Band bottom of a centred rectangular array of quantum dots with plane group c2mm

A particle in the infinite continuum has H = −∇²/(4π²) + V. The cell is spanned by perpendicular vectors of lengths 1 and 1.25, with the extra translation (1/2, 1/2). With centres in fractional coordinates, V = −10 in discs of radius 0.17 centred at (0, 0.3) and (0, 0.7); and V = 0 elsewhere. Bound its least energy E₀.

Bounds are rounded outwards (lower ones down, upper ones up), and each term in a sum's upper bound is rounded up. Percentage widths come from the printed numbers.

The discs fill f = 4×π×0.17²/1.25 ≈ 0.29053 of the cell. So ⟨V⟩ ≈ −2.9053, its variance is σ² ≈ 20.61, and −10 ≤ E₀ ≤ −2.90. Wave vectors are listed in the reciprocal basis, so exp(2πi G·r) is periodic for integers G = (h, j) with h + j even, and |G|² = h² + 0.64j². The ground state is periodic, and every wave but the constant has kinetic energy t = |G|² ≥ 1.64. Temple's bound fails, since 1.64 − 10 doesn't exceed ⟨V⟩. Capping all those t at 1.64 lowers H to 1.64 + V minus 1.64 times the projector on the constant. So E is a lower bound if 1.64 + V − E is positive, with harmonic mean at least 1.64. At E = −8.9 that mean is 1/(0.29053/0.54 + 0.70947/10.54) ≈ 1.652.

The Fourier coefficients are V(G) = V f F S, where F = 2J₁(x)/x at x = 2π|G| × radius, and S is the mean of exp(−2πi G·r) over the centres. Let w sum |V(G)|² over a set of equivalent G, so that by Parseval the w total σ². Off the constant, H ≥ t − 10, so by the Schur complement any E below −8.36 with Σ w/(t − 10 − E) ≤ ⟨V⟩ − E is a lower bound. Try E = −9.5, with F and w calculated from unrounded values:

G | count | t | x | F | S | w | w/(t − 0.5) ≤
(1, 1) | 4 | 1.64 | 1.37 | 0.784 | −0.309 | 1.980 | 1.737
(0, 2) | 2 | 2.56 | 1.71 | 0.677 | −0.809 | 5.060 | 2.457
(2, 0) | 2 | 4 | 2.14 | 0.528 | 1 | 4.7112 | 1.347
(2, 2) | 4 | 6.56 | 2.74 | 0.315 | −0.809 | 2.189 | 0.362
(1, 3) | 4 | 6.76 | 2.78 | 0.300 | 0.809 | 1.995 | 0.319
(3, 1) | 4 | 9.64 | 3.32 | 0.129 | −0.309 | 0.0537 | 0.006
(0, 4) | 2 | 10.24 | 3.42 | 0.100 | 0.309 | 0.0163 | 0.002
(2, 4) | 4 | 14.24 | 4.03 | −0.039 | 0.309 | 0.00479 | 0.001

The remaining 4.60, or 22% of σ², has t ≥ 14.76 and adds at most 0.323. The total, 6.554, is under ⟨V⟩ − E ≥ 6.594, so E₀ ≥ −9.5, which is worse than −8.9.

In real space, cut out a disc of radius 0.25 around each dot, with a free (Neumann) wall, which can only lower the energy. These don't overlap, and H ≥ 0 between them. At E = −7.25 the radial solution J₀(qr) has q ≈ 10.42, no node, and u′/u ≈ −16.97 at r = 0.17. The outer solution, with decay rate 16.92 and no slope at the wall, has the lower value −16.98 there. Joined, they make a positive u with Hu ≥ Eu, so E₀ ≥ −7.25, which is better than −8.9.

Now keep all waves below t = Λ, and write [g] for a function's matrix in them. Schur's bound subtracts ([V²] − [V]²)/(Λ − 10 − E) from [V]. Capping the kinetic energy at Λ replaces [V] by [1/(Λ + V − E)]⁻¹ − Λ + E, since a positive g is at least [1/g]⁻¹. Either way, E is a lower bound if t plus that matrix has no eigenvalue below E.

waves | Λ | Ritz (upper) | Schur | capped | width/(⟨V⟩ − E₀) | time
1 | 1.64 | −2.90 | −10.93 | −8.90 | 142% | 5 ms
9 | 6.56 | −5.84 | −9.13 | −7.47 | 39% | 5 ms
23 | 14.2 | −7.04 | −7.40 | −7.27 | 5.5% | 5 ms
67 | 36 | −7.095 | −7.172 | −7.158 | 1.5% | 11 ms
199 | 102 | −7.114 | −7.128 | −7.128 | 0.33% | 59 ms
593 | 306 | −7.1177 | −7.1203 | −7.1203 | 0.062% | 0.6 s

So −7.1203 ≤ E₀ ≤ −7.1177. From 67 waves on, the width falls about as Λ^−1.5. The Ritz state has kinetic energy 2.0, and 91% of its weight in the discs, which fill 29%.

Second-order perturbation theory has Σw/t ≈ 1.207 + 1.977 + 1.178 + 0.334 + 0.295 + 0.006 + 0.002 + 0.0003, plus at most 0.312. Its energy, in [−8.22, −7.90], is provably too low.

At other strengths:

V scaled by | ⟨V⟩ | capped, one wave | E₀ from 199 waves
−1 | 2.91 | 0.42 | [0.884, 0.890]
0.25 | −0.73 | −1.61 | [−1.088, −1.086]
1 | −2.91 | −8.90 | [−7.128, −7.114]
4 | −11.62 | −38.86 | [−36.216, −36.149]